Ground-state energy of soft matter on a line with the soft-core repulsion 1/(1 + (r/3)⁶)

Identical classical particles lie on a line at mean density 1, with the pair energy v(r) = 1/(1 + (r/3)⁶). They may coincide. Bound e₀, the infimum of the energy per particle e over all periodic configurations, with any cell and any number of particles in it.

Bounds are rounded outwards (lower ones down, upper ones up). Unless stated otherwise, gaps come from the printed bounds.

Poisson summation gives, for any smooth and rapidly falling radial h,
e = [ĥ(0) − h(0)]/2 + ½ Σ n (v − h)(r) + ½ Σ m ĥ(k),
where n is the mean number of partners at distance r, m ≥ 0 is the Bragg intensity at |k| > 0 (1 for each reciprocal vector of a lattice), and transforms use exp(−2πik·x). The first term is Cohn and Kumar's bound if h ≤ v and ĥ ≥ 0. Numerically v̂(0) = 6.283, and v̂ dips to −0.61 at k = 0.23, so h = v isn't allowed. The evenly spaced crystal has its first Bragg shell at 1.000, and putting that at the dip would take (1.000/0.23) = 4.3 particles per site.

The best trial crystal from a wider scan, and four of its rivals, with each pair on a site costing v(0) = 1. Both v and e use the unrounded r, and e covers all shells, with the tail bounded.
crystal | per site | first three r (n) on other sites | v(r) | e, at most
evenly spaced | 4 | 4 (8), 8 (8), 12 (8) | 0.151, 0.00277, 0.000244 | 2.1167
evenly spaced | 5 | 5 (10), 10 (10), 15 (10) | 0.0446, 0.000728, 6.40×10⁻⁵ | 2.227
evenly spaced | 3 | 3 (6), 6 (6), 9 (6) | 0.500, 0.0154, 0.00137 | 2.552
evenly spaced | 6 | 6 (12), 12 (12), 18 (12) | 0.0154, 0.000244, 2.14×10⁻⁵ | 2.594
evenly spaced | 1 | 1 (2), 2 (2), 3 (2) | 0.999, 0.919, 0.500 | 2.642
Thick alternating slabs of two crystals do better: evenly spaced with 5 per site (volume 0.88 per particle, e ≤ 2.4652) and evenly spaced with 4 per site (volume 1.01 per particle, e ≤ 2.0860). The lever rule gives them 1/13 and 12/13 of the particles, so e₀ ≤ 2.1152.

A certificate of degree 3. With x = 0.05πr² and y = πk²/0.05, the transform takes x, x², x³ times e⁻ˣ to 0.5 − y, 0.75 − 3y + y², 1.875 − 11.25y + 7.5y² − y³ times 0.05^(−1/2) e⁻ʸ. So
h = (0.9998 + 0.2906x + 0.09538x² − 0.03132x³) e⁻ˣ has
ĥ = 0.05^(−1/2) (1.15791 − 0.22439y − 0.13952y² + 0.03132y³) e⁻ʸ.
Interval arithmetic proves h ≤ v and ĥ ≥ 0. It's nearly tight at r = 0 (v = 1.000, h = 0.9998), r = 4.21 (v = 0.1158, h = 0.1157) and k = 0.24 (ĥ = 0.00037). With ĥ(0) = 5.1783 it gives e₀ ≥ 2.089.

Higher degrees, verified in the same way, with the best of five widths. Gaps are relative to the correlation energy, 1.027, by which the upper bound undercuts the 3.142 of uncorrelated particles. The shells (uncertified) are the first with a weight over 0.001 in the relaxed optimum, the cheapest n, m ≥ 0 that obey Poisson's formula to that degree. No configuration need have them.
degree | x/πr² | r (n) | k (m) | lower bound | gap | seconds (for that width)
3 | 0.05 | 0 (3.19), 4.206 (8.51) | 0.239 (2.04) | 2.0903 | 2.4% | 0.04
7 | 0.025 | 0 (3.23), 4.228 (8.46), 8.457 (8.46) | 0.237 (2) | 2.1016 | 1.3% | 0.07
15 | 0.025 | 0 (3.23), 4.228 (8.46), 8.456 (8.46) | 0.236 (2), 0.473 (1.99) | 2.1017 | 1.3% | 0.1
27 | 0.04 | 0 (3.23), 4.228 (8.46), 8.456 (8.46) | 0.237 (2), 0.243 (0.0011) | 2.1018 | 1.3% | 0.3
Degree 41 gave no better verified bound. So 2.1018 ≤ e₀ ≤ 2.1152.

The gap, from unrounded values, shell by shell in the best trial state (within a slab, m is multiplied by its density):
crystal, per site | shell | n or m | share of gap
evenly spaced, 5 | r = 0 | 4 | under 0.1%
evenly spaced, 5 | r = 4.4 | 10 | 0.3%
evenly spaced, 5 | k = 0.227 | 2.27 | 0.4%
evenly spaced, 5 | k = 0.455 | 2.27 | 1.1%
evenly spaced, 4 | r = 0 | 3 | under 0.1%
evenly spaced, 4 | r = 4.04 | 8 | 16.5%
evenly spaced, 4 | k = 0.248 | 1.98 | 0.4%
evenly spaced, 4 | k = 0.495 | 1.98 | 3.4%
The density difference between the slabs, which is intensity near k = 0, supplies 26.4%. Farther shells supply 51.5%.

The last h also proves e₀ ≥ 2.6018ρ − 0.5 at every density ρ. If no two particles are closer than r₀, h ≤ v is only needed beyond it, and degree 41 gives e ≥ 2.1048 for r₀ = 0.1, e ≥ 2.1137 for r₀ = 0.2 and e ≥ 2.1287 for r₀ = 0.3. So no configuration that keeps all particles 0.3 apart can reach e₀.